A particle in a floor plan of eight rectangles

· · A B
C D E ·
F G H ·

The columns are 3, 3, 2 and 3 wide, and the rows, from the top, 4, 1 and 1 high. Bound the lowest eigenvalue λ of the continuum −∇² in the lettered region, with ψ = 0 on its walls. Then bound the probabilities of some well-occupied rectangles.

Bounds, including those on probabilities, are rounded outwards (lower ones down, upper ones up). Gaps and the probabilities' ranges come from the printed bounds.

Enlarging the region lowers λ, so the enclosing 11×6 box gives λ ≥ π²(1/121 + 1/36) ≥ 0.3557. Rounding it into a disc of the same area 36 also lowers it (Faber–Krahn), so λ ≥ 2.4048²π/36 ≥ 0.5046. Along a wall-to-wall chord of length ℓ, the kinetic energy is at least π²/ℓ² per unit probability. Summed over the axis-parallel chords through a point, 1/ℓ² is 1/64 + 1/36 = 25/576 in E and H; 1/36 + 1/25 = 61/900 in A; 1/25 + 1/16 = 41/400 in B; 1/64 + 1/4 = 17/64 in C, D, F and G. So λ ≥ 25π²/576 ≥ 0.4283.

The inscribed 5×4 rectangle AB gives λ ≤ 41π²/400 ≤ 1.012. A better trial state mixes the normalized ground states of two rectangles, each extended by zero: u₁ on AB (5×4, level 1.012) and u₂ on AEH (2×6, level 2.742). Where they overlap, (∫uᵢuⱼ, ∫∇uᵢ·∇uⱼ) is (0.369, 0.248) for u₁u₂. These are rounded to the safe side, and ψ = 25u₁ + 2u₂ has ∫ψ² ≥ 665.9 and ∫|∇ψ|² ≤ 668.268, so λ ≤ 1.004.

Hersch's method gives each shared edge its own number p, and adds p∫ψ² over that edge to the energy on one side and −p∫ψ² on the other, which changes nothing in total. Each rectangle then separates into intervals with these Robin coefficients at their ends (∞ at walls), and λ is at least the lowest rectangle's level. The table gives each interval's two coefficients and its ground state, with rounded constants and coordinates measured within the rectangle, and adds up the exact levels, each rounded down.

rectangle | x ends: ground state | y ends: ground state | level ≥
A | (∞, −0.07): sin(0.738x) | (0.82, ∞): sin(0.623(4−y)) | 0.544 + 0.388 = 0.932
B | (0.07, ∞): sin(0.565(3−x)) | (∞, ∞): sin(πy/4) | 0.318 + 0.616 = 0.934
C | (∞, −0.01): sin(0.517x) | (−0.76, ∞): sin(0.828(1−y)) | 0.267 + 0.686 = 0.953
D | (0.01, −1.59): cosh(1.59x + 0.0063) | (0.56, ∞): sin(1.86(1−y)) | −2.529 + 3.470 = 0.941
E | (1.59, ∞): sin(1.24(2−x)) | (1.04, −0.82): sinh(0.769y + 0.95) | 1.536 − 0.592 = 0.944
F | (∞, −1.68): sinh(1.68x) | (∞, 0.76): sin(1.94y) | −2.822 + 3.777 = 0.955
G | (1.68, −0.54): sinh(0.514x + 0.32) | (∞, −0.56): sin(1.10y) | −0.265 + 1.209 = 0.944
H | (0.54, ∞): sin(1.03(2−x)) | (∞, −1.04): sinh(0.348y) | 1.055 − 0.121 = 0.934

Hence λ ≥ 0.932, set by A. Subdividing tightens this. Each row below uses the optimal p on its grid for the lower bound, and Rayleigh–Ritz with piecewise biquadratic functions for the upper one. Graded parts grow as 1:3:5:… from both ends.

parts per side | numbers p | functions | lower | upper | gap/upper | time
1 | 9 | 19 | 0.935 | 0.995 | 6.0% | 10 ms
2 equal | 50 | 101 | 0.954 | 0.984 | 3.0% | 20 ms
4 equal | 228 | 457 | 0.966 | 0.978 | 1.2% | 50 ms
8 equal | 968 | 1937 | 0.9716 | 0.9770 | 0.55% | 0.1 s
8 graded | 968 | 1937 | 0.9740 | 0.9765 | 0.26% | 0.1 s
16 graded | 3984 | 7969 | 0.97563 | 0.97632 | 0.071% | 0.7 s

The certificate's 0.932 closes 91% of the gap between Faber–Krahn's 0.5046 and the upper bound 0.97632.

Add a potential ±v where the ground state has probability P. As a trial state it gives λ(±v) ≤ λ ± vP, so with λ ≤ 0.97632, Hersch's lower bounds on λ(+v) and λ(−v) confine P.

place | v | λ(+v) ≥ | λ(−v) ≥ | proved range of P | best trial state
B | 0.1 | 1.03871 | 0.90871 | 62.3% to 67.7% | 65.1%
A | 0.1 | 1.00800 | 0.93965 | 31.6% to 36.7% | 34.1%